Weighted cluster bounds for the ionic Hubbard model on a two-dimensional net with four-rings, hexagons and six sites per cell at n = 4/3

Spin-½ electrons move on an infinite two-dimensional lattice with sites A, B, C, D, E and F in each cell. Each cell's bonds, with the far end's cell offset in brackets, are of three types:
  α: A–B, A–C, A–B(1,0), A–C(1,0)
  β: A–D, D–A(0,1)
  γ: D–E, D–F, D–E(1,0), D–F(1,0)
Coordination numbers are 6 for A and D, and 2 for B, C, E and F.

  H = −Σ_bonds t T_ij + Σ_sites [U d_i + ε n_i],

with T_ij = Σ_σ (c†_iσ c_jσ + h.c.), n_i = n_i↑ + n_i↓ and d_i = n_i↑ n_i↓. Here t = 1 and U = 8; ε = 3 on A, E and F; ε = −3 on B, C and D. There are n = 4/3 electrons per site, or 8 per cell, and e is the ground-state energy per site. How well do clusters of 2 to 8 sites, and stars, bound e from below?

Bounds are rounded outwards (lower ones down, upper ones up), and levels are rounded down unless marked “about”. Unless stated otherwise, gaps and percentages come from the printed numbers.

Single bonds. Sharing each site's terms equally among its bonds writes H − μ Σ n_i, with μ = 8.8, as a sum of two-site operators h.
  α, 4 per cell (1 = A, 2 = B): h = −T_12 + (4/3) d_1 + 4 d_2 − (29/30) n_1 − 5.9 n_2. With N = 0 to 4 electrons the lowest levels are 0, −103/30 − (1/15)√1594 ≥ −6.0950, −8.9097, −229/30 − (1/15)√514 ≥ −9.1448 and −8.4.
  β, 2 per cell (1 = A, 2 = D): h = −T_12 + (4/3)(d_1 + d_2) − (29/30) n_1 − (59/30) n_2. The levels are 0, −22/15 − 0.5√5 ≥ −2.5848, −4.4993, −46/15 − 0.5√5 ≥ −4.1848 and −3.2.
  γ, 4 per cell (1 = D, 2 = E): h = −T_12 + (4/3) d_1 + 4 d_2 − (59/30) n_1 − 2.9 n_2. The levels are 0, −73/30 − (1/15)√274 ≥ −3.5369, −5.9467, −139/30 − (1/15)√394 ≥ −5.9567 and −4.4.
A cell has ⟨Σ n_i⟩ = 8, so e ≥ [4 × (−9.1448) + 2 × (−4.4993) + 4 × (−5.9567) + 8.8 × 8]/6 = 0.1659.

Stars. Give each site its own terms, with μ = 6, and half of each of its bonds. Its neighbours then enter through a single orbital 2, with hopping ½√(Σt²).
  A: Σt² = 6 × 1², so h = −√1.5 T_12 + 8 d_1 − 3 n_1, with lowest level −4.1986 at N = 2.
  B and C: Σt² = 2 × 1², so h = −√0.5 T_12 + 8 d_1 − 9 n_1, with lowest level −10.6449 at N = 2.
  D: Σt² = 6 × 1², so h = −√1.5 T_12 + 8 d_1 − 9 n_1, with lowest level −11.4024 at N = 2.
  E and F: Σt² = 2 × 1², so h = −√0.5 T_12 + 8 d_1 − 3 n_1, with lowest level −3.4709 at N = 2.
So e ≥ [−4.1986 + 2 × (−10.6449) − 11.4024 + 2 × (−3.4709) + 6 × 8]/6 ≥ 0.6945.

Upper bounds come from trial states. Uncorrelated sites, filled at random so as to minimize just the on-site terms, have energy 5/3. A Hartree–Fock state (local spins up to 0.46, a net spin of 0.17 per site) gives e ≤ 1.1127. Separate strips holding 9/10 of the bonds, in matrix-product states of bond dimension 120, give e ≤ 1.0830. A gap is the distance from a lower bound to 1.0830, relative to the energy 5/3 − 1.0830 ≈ 0.5837 gained over the uncorrelated sites.

Anderson's clusters. Averaging a ground state over the lattice's symmetries keeps its energy and gives equivalent terms equal means. The equivalent sites are B ~ C and E ~ F. So if a cluster operator h has the same total coefficient, for each type of term, as one cell of H − μ Σ n_i, then 6e − 8μ = ⟨h⟩, which is at least the lowest level λ of h over all sectors of particle number and Sᶻ. Each bound has its own best μ, and a cluster's means refer to a mixture of the lowest states of h with the right density. Several clusters (I, II, …) may share h, and then their λ add. In equal sharing, each of them counts once for every symmetric copy that it has per cell. The table gives the lower bound on e when each total is shared equally, and when the shares are optimized. Sites are named by position, so B10 is site B of cell (1,0).
row | sites | shape | bonds | largest sector | equal weights | optimized | gap | seconds
(a) | A00 B00 D00; D00 E00 F00 | path; path | 1α 1β; 2γ | 9 | 0.3286 | 0.3771 | 121% | 0.1
(b) | A00 B00 D00; D00 D10 E10 | path; path | 1α 1β; 2γ | 9 | 0.3250 | 0.3307 | 129% | 0.1
(c) | A00 B00 D00 E00 | path | 1α 1β 1γ | 36 | 0.4898 | 0.4898 | 102% | <0.1
(d) | A00 B00 C00 D00 E00 | tree | 2α 1β 1γ | 100 | 0.5181 | 0.5181 | 97% | <0.1
(e) | A00 D00 A10 B10 E10 | path | 2α 1β 1γ | 100 | 0.5332 | 0.5608 | 89% | 0.2
(f) | A00 D00 A10 B10 C10 E10 | 4-ring, two dangling sites | 4α 1β 1γ | 400 | 0.5557 | 0.5840 | 85% | 0.4
(g) | A00 D00 A10 B10 C10 D10 E10 | 4-ring, two 6-rings | 4α 2β 2γ | 1225 | 0.7660 | 0.7660 | 54% | 0.6
(h) | A00 D00 A10 B10 C10 D10 E10 F10 | two 4-rings, four 6-rings | 4α 2β 4γ | 4900 | 0.8545 | 0.8545 | 39% | 1

Number the sites as listed, from 1. Row (a) has bonds α 12, β 13 in I and γ 12 13 in II. Its optimized weights, at μ = 8.2, round to
  h on I = −4 T_12 − 2 T_13 + 8 d_1 + 16 d_2 + 0.17 d_3 − 5.2 n_1 − 22.4 n_2 − 2.78 n_3.
  h on II = −4(T_12 + T_13)/2 + 7.83 d_1 + 16(d_2 + d_3)/2 − 8.42 n_1 − 10.4(n_2 + n_3)/2.
With 0, 1, 2, … electrons the lowest levels are about 0.00, −23.29, −34.60, −38.35, −41.804, −41.36, −36.59 on I; 0.00, −10.06, −17.26, −21.531, −21.534, −18.21, −13.81 on II. The proved minima give e ≥ [−41.8039 − 21.5336 + 8.2 × 8]/6 ≥ 0.3770. A separate certificate, not shown, has less rounded coefficients, and its own minima over all particle numbers give 0.3771.

Row (e) has bonds α 14 34, β 12, γ 25. Its optimized weights, at μ = 8.04, round to
  h = −2.41 T_14 − 1.59 T_34 − 2 T_12 − 4 T_25 + 6.99 d_1 + 1.01 d_3 + 16 d_4 + 8 d_2 + 16 d_5 − 4.01 n_1 − 1.03 n_3 − 22.08 n_4 − 11.04 n_2 − 10.08 n_5.
The levels are about 0.00, −22.52, −37.36, −48.61, −57.23, −60.05, −60.955, −60.954, −60.38, −56.06, −48.48. The proved minimum gives e ≥ [−60.9550 + 8.04 × 8]/6 ≥ 0.5608.

Row (f) has bonds α 14 15 34 35, β 12, γ 26. In its certificate, at μ = 7.69, h is the sum over rows of the coefficient times the average of the operators.
operators | equal share | mean at equal shares (uncertified) | optimized coefficient, rounded
T_ij on α bonds, total −4:
  T_14, T_15 | 1/2 | 0.68 | −2.78
  T_34, T_35 | 1/2 | 0.61 | −1.22
d_i on A, total 8:
  d_1 | 1/2 | 0.14 | 7.71
  d_3 | 1/2 | 0.09 | 0.29
n_i on A, total −4.69:
  n_1 | 1/2 | 0.94 | −4.34
  n_3 | 1/2 | 1.02 | −0.35
The terms that leave no choice add −2 T_12 − 4 T_26 + 16(d_4 + d_5)/2 + 8 d_2 + 16 d_6 − 21.38(n_4 + n_5)/2 − 10.69 n_2 − 9.38 n_6.
The levels are about 0.00, −14.35, −26.00, −36.71, −47.17, −52.85, −56.08, −57.64, −58.016, −57.82, −57.17, −52.50, −44.28. The proved minimum gives e ≥ [−58.0156 + 7.69 × 8]/6 ≥ 0.5840. Equal weights let ⟨n_3⟩ exceed ⟨n_1⟩ by 0.08, and the optimum brings both to about 0.98.

Reweighting (f) gains 0.0283, or 5.4% of its gap at equal weights. By the unrounded bounds of separate runs, reweighting only d_i gives 8% of that gain, only n_i gives 5% and only T_ij gives 3%. Reweighting all but d_i gives 6%, all but n_i gives 11% and all but T_ij gives 69%.

The gap 0.4990 of (f) splits among the terms of H by the difference of their uncertified means:
term | coefficient per site | mean in the bound | in the best trial state | part of the gap
T_ij on α bonds | −2/3 | 0.6870 | 0.6338 | 0.035
T_ij on β bonds | −1/3 | 0.8812 | 0.2856 | 0.199
T_ij on γ bonds | −2/3 | 1.1778 | 0.4650 | 0.475
d_i on A | 4/3 | 0.1216 | 0.0682 | −0.071
d_i on B and C | 8/3 | 0.8258 | 0.7796 | −0.123
d_i on D | 4/3 | 0.4464 | 0.6371 | 0.254
d_i on E and F | 8/3 | 0.0815 | 0.0279 | −0.143
n_i on A | 0.5 | 0.9814 | 0.8770 | −0.052
n_i on B and C | −1 | 1.8236 | 1.7773 | 0.046
n_i on D | −0.5 | 1.4086 | 1.6284 | −0.110
n_i on E and F | 1 | 0.9814 | 0.9700 | −0.011

Result: 0.8545 ≤ e ≤ 1.0830, a gap of 39%. The lower bound comes from row (h), by a separate certificate that is not shown. The best mean-field energy found, 1.1127, is too high by 0.0297 to 0.2582.